Relaxation rate of a birth–death process with cooperatively repressed production

A count n = 0, 1, 2, … rises by one at rate b(n) = 50/(n² + 36) (cooperatively repressed production) and falls by one at rate d(n) = 0.25n + 0.5n²/(n² + 36) (decay + sigmoidal predation). Bound the generator's gap Δ, with no cut-off on n.

Bounds are rounded outwards (lower ones down, upper ones up), and the constant B in Hardy's inequality is rounded up. Percentages come from the printed bounds.

For any observable f, the differences f(n+1) − f(n) decay under a tridiagonal matrix whose row n is −d(n), a(n) = b(n) + d(n+1), −b(n+1). Constants drop out, so its lowest level is Δ. A positive trial vector with successive ratios v(n) gives Chen's Barta-type bound Δ ≥ inf κ(n), κ = a(n) − d(n)/v(n−1) − b(n+1)v(n).
With v = 1, κ = (n⁴ + 2n³ + 73n² + 616n + 1604)/[4(n² + 36)(n² + 2n + 37)], and runs 0.301, 0.388, 79/180, 0.453, 0.443, 0.420, …. Its infimum is the limit n → ∞, so Δ ≥ 1/4.
With v = 51/50, κ = (n⁵ + 55n⁴ + 179n³ + 3665n² + 32748n + 74460)/[204(n² + 36)(n² + 2n + 37)], and runs 0.274, 0.368, 0.427, 0.451, 0.449, 0.435, …. Its least value is at n = 0, so Δ ≥ 0.274.

From π(n+1)/π(n) = b(n)/d(n+1), the equilibrium π runs 0.013, 0.069, 0.168, 0.248, 0.238, 0.158, 0.074, 0.025, 0.0064, …, with median 4. Hardy's inequality gives Δ ≥ 1/(4B), where B is the largest product of a tail's probability and the resistance Σ1/(πb) between it and the median. From the unrounded π, the largest on each side are 0.250 × 8.39 for n ≤ 2 and 0.107 × 12.1 for n ≥ 6. So Δ ≥ 1/(4 × 2.1) ≥ 0.119.

To force κ ≥ x, take p(n) = b(n+1)v(n) from the pivots p(n) = a(n) − x − b(n)d(n)/p(n−1). Long values of b, d and a are shown to five digits, but used unrounded:
n | b | d | a | p at x = 0.42, rounded down | at 0.44, up
0 | 25/18 | 0 | 1.6524 | 1.23 | 1.22
1 | 50/37 | 39/148 | 1407/740 | 1.19 | 1.17
2 | 1.25 | 0.55 | 2.1 | 1.1 | 1.08
3 | 10/9 | 0.85 | 265/117 | 0.986 | 0.951
4 | 25/26 | 15/13 | 2.4165 | 0.871 | 0.81
5 | 50/61 | 355/244 | 627/244 | 0.78 | 0.658
6 | 25/36 | 1.75 | 2.7327 | 0.754 | 0.446
7 | 10/17 | 693/340 | 1236/425 | – | −0.22
As p(6) ≥ (5/4)b(7), continue with v = 5/4. Then κ(7 + j) − 0.42 ≥ (5j⁵ + 178j⁴ + 2885j³ + 23642j² + 110120j + 197750)/[100(j² + 16j + 100)(j² + 14j + 85)] ≥ 0, so Δ ≥ 0.42. The pivot −0.22 shows that a finite block has a level at or below 0.44, so Δ ≤ 0.44.

The same two tests, with x optimized:
pivots kept | tail v | Δ ≥ | Δ ≤ | width over the best upper bound | seconds
2 | 51/50 | 0.352 | 1.17 | 190% | 0.2
3 | 21/20 | 0.379 | 0.879 | 116% | 0.2
5 | 21/20 | 0.4239 | 0.564 | 33% | 0.2
7 | 21/20 | 0.42949 | 0.452 | 5.2% | 0.2
9 | 21/20 | 0.429742 | 0.4312 | 0.34% | 0.2
10 | 21/20 | 0.429747 | 0.42998 | 0.054% | 0.2
12 | 21/20 | 0.429748 | 0.429752 | <0.001% | 0.2

So 0.429748 ≤ Δ ≤ 0.429752, a width of under 0.001% of the upper bound. Hardy reaches 28% of that bound, and v = 51/50 reaches 64%. The test function n has ⟨b⟩/Var n ≈ 1.02/2.38, about 1.00 times that bound (uncertified).